Moment hierarchy for the spin-1/2 XXZ model in a field on the triangle-decorated hyperhoneycomb lattice, J = (1, 1, 1, 1), Δ = 2, h = 4

Spins 1/2 with Pauli matrices X, Y, Z sit on the infinite hyperhoneycomb lattice with an extra site joined to both ends of every bond. Its 3D cell has ten sites (A1 to A4, B1, B2, C1 to C4), and A4(0,0,1) is A4 shifted by (0,0,1) cells. Each cell's 18 bonds form four symmetry classes:
class 1, J₁ = 1: A1–A4(0,0,1), A2–A3 (original bonds, making dimers)
class 2, J₂ = 1: A1–B1, A2–B2, A3–B2, A4–B1(0,0,−1) (making three-site paths)
class 3, J₃ = 1: A1–A2, A1–A2(0,1,0), A3–A4, A3–A4(1,0,0) (original bonds, making chains)
class 4, J₄ = 1: A1–C1, A1–C2, A2–C1, A2–C2(0,−1,0), A3–C3(1,0,0), A3–C4, A4–C3, A4–C4 (making chains)
H = Σ J (XᵢXⱼ + YᵢYⱼ + Δ ZᵢZⱼ) − h Σ Zᵢ counts each bond once, with Δ = 2 and h = 4. Bound the ground-state energy per site, e.

Bounds and proved ranges are rounded outwards (lower ends down, upper ends up), and the levels in the term-by-term sum down. Gaps and percentages come from the printed numbers.

Let t₁, t₂, t₃, t₄ be the means of ⟨XX + YY⟩ over each class, z₁, z₂, z₃, z₄ those of ⟨ZZ⟩ over each class and m(A), m(B), m(C) those of ⟨Z⟩ over each letter's sites. Then e = 0.2 t₁ + 0.4 t₂ + 0.4 t₃ + 0.8 t₄ + 0.4 z₁ + 0.8 z₂ + 0.8 z₃ + 1.6 z₄ − 1.6 m(A) − 0.8 m(B) − 1.6 m(C). Averaged over spin rotations about z, a bond has ⟨XX⟩ = ⟨YY⟩ = t/2. Let each bond take the field (2/3)|J| from an A site, 2|J| from a B site and 2|J| from a C site. One bond splits into blocks with ZZ = −1 and 1, with levels −4, 0, 2/3, 10/3 in classes 1 and 3; −2 ± √(52/9), −2/3, 14/3 in classes 2 and 4. Term by term, e ≥ −(3/5) × 4 − (6/5) × 4.4038 > −7.6846.

Any state bounds e from above. These repeat a unit along the given cell vectors, perhaps with commuting or disjoint gates on top, so that interval arithmetic can evaluate them on the infinite lattice.
optimized unit | repeated by | e ≤
ten unentangled spins | (1,0,0) (0,1,0) (0,0,1) | −3.6 + 10⁻⁶
ten spins with 18 commuting gates exp(−iθSᶻSᶻ), one a bond, in local axes | (1,0,0) (0,1,0) (0,0,1) | −3.8430
two 10-site clusters | (1,1,0) (1,0,−1) (1,−1,0) | −3.7652
one 10-site cluster joined by two 4-site gates | (1,0,0) (0,1,0) (0,0,1) | −3.8451

The matrix ⟨P†Q⟩ over any list of operators is positive semidefinite in every state. A ground state averaged over symmetries keeps its energy, so entries can be equated under translations and 16 point operations, and many vanish or coincide by spin symmetries and time reversal. Optimizing over the remaining entries, or moments, is a semidefinite program, whose dual certificate is verified in interval arithmetic. Lists are centred on A1, B1 and C1, with 1 included, and reach is the sum of an operator's sites' distances from the centre, in bonds. For example, with A1, A4(0,0,1), B1, A2 as sites 0 to 3, the matrix's real part includes
P \ Q | X₀ | X₁ | X₂ | iZ₀Y₂ | iZ₀Y₃
X₀ | 1 | (1/2)t₁ | (1/2)t₂ | (1/2)t₂ | (1/2)t₃
X₁ | (1/2)t₁ | 1 | (1/2)t₂ | 0 | 0
X₂ | (1/2)t₂ | (1/2)t₂ | 1 | −z₂ | 0
iZ₀Y₂ | (1/2)t₂ | 0 | −z₂ | 1 | ⟨Y₂Y₃⟩
iZ₀Y₃ | (1/2)t₃ | 0 | 0 | ⟨Y₂Y₃⟩ | 1

rung | operators added (how many at each centre) | moments | e ≥ | relative gap to −3.8451 | seconds
1 | X, Y, Z to reach 1 (21+9+9); H's own bond strings to reach 1 (18+6+6) | 50 | −4.1131 | 7.0% | <0.1
2 | X, Y, Z to reach 2 (57+33+33); H's own bond strings to reach 2 (27+9+9) | 223 | −4.1085 | 6.9% | <0.1
3 | other Pauli strings on bonds to reach 2 (54+18+18) | 349 | −3.9656 | 3.1% | 0.1
4 | products of spins two steps apart to reach 2 (216+72+72) | 1383 | −3.9253 | 2.1% | 2
5 | H's own bond strings to reach 3 (63+33+33); other Pauli strings on bonds to reach 3 (126+66+66); three-spin products to reach 2 (405+27+27) | 3923 | −3.8778 | 0.85% | 30
Three-spin products live on connected triples.

Starting from rung 4's −3.9253, each group of operators is either dropped or extended by one shell, and the extensions' gains were used to choose rung 5:
operators | e ≥ if dropped | next reach (how many) | moments | e ≥ if extended
X, Y, Z | −3.9390 | 3 (129+81+81) | 2219 | −3.9133
H's own bond strings | −3.9308 | 3 (63+33+33) | 1853 | −3.9108
other Pauli strings on bonds | −3.9510 | 3 (126+66+66) | 1923 | −3.8949
products of spins two steps apart | −3.9656 | 3 (324+144+144) | 2393 | −3.9167
three-spin products | absent | 2 (405+27+27) | 1630 | −3.9015
Dropping products of spins two steps apart costs most, 0.0403 or 50% of that rung's gap. Of the extensions that were run, that of other Pauli strings on bonds gains most, 0.0304 or 38% of that rung's gap.

Rung 5 raises the −7.6846 found by hand to −3.8778, with a separate certificate that isn't printed. So −3.8778 ≤ e ≤ −3.8451, which is 0.2451 to 0.2778 below the unentangled state's −3.6. Minimizing and maximizing a mean under rung 4 and e ≤ −3.8451 bounds it too.
symmetry-averaged mean | rung 5, uncertified | best trial state | proved range
t₁ | −0.529 | −0.326 | −1.292 to 0.141
t₂ | −0.171 | −0.205 | −0.528 to 0.085
t₃ | −0.529 | −0.375 | not run
t₄ | −0.171 | −0.181 | not run
z₁ | −0.813 | −0.857 | not run
z₂ | 0.001 | 0.010 | not run
z₃ | −0.813 | −0.864 | not run
z₄ | 0.001 | 0.014 | not run
m(A) | 0.020 | 0.035 | not run
m(B) | 0.979 | 0.972 | not run
m(C) | 0.979 | 0.979 | ≥ 0.840
XX on A1–B2 (2 steps) | 0.025 | not run | −0.096 to 0.169
XX on A1–C1(0,1,0) (2 steps) | 0.025 | not run | −0.087 to 0.163
XX on A1–B1(0,1,0) (3 steps) | 0.0001 | not run | −0.300 to 0.264
XX on A1–C3(1,0,1) (3 steps) | 0.0001 | not run | not run
XX on A1–A1(1,0,0) (4 steps) | 0.060 | not run | not run

At other values of h, rung 4 and a state with commuting gates, its repeating unit and angles chosen afresh for each row, give these bounds, beside some of the rung's uncertified means:
h | e ≥ | e ≤ | relative gap | m(A) | m(B) | m(C) | XX on A1–B2
1 | −2.4803 | −2.2003 | 13% | −0.25 | 0.67 | 0.67 | 0.02
2 | −2.8675 | −2.6449 | 8.4% | −0.19 | 0.89 | 0.89 | 0.03
3 | −3.3620 | −3.2439 | 3.6% | −0.08 | 0.94 | 0.94 | 0.04
5 | −4.5136 | −4.4421 | 1.6% | 0.02 | 0.97 | 0.97 | 0.03
6 | −5.1085 | −5.0412 | 1.3% | 0.03 | 0.98 | 0.98 | 0.03
8 | −6.3073 | −6.2396 | 1.1% | 0.04 | 0.98 | 0.98 | 0.03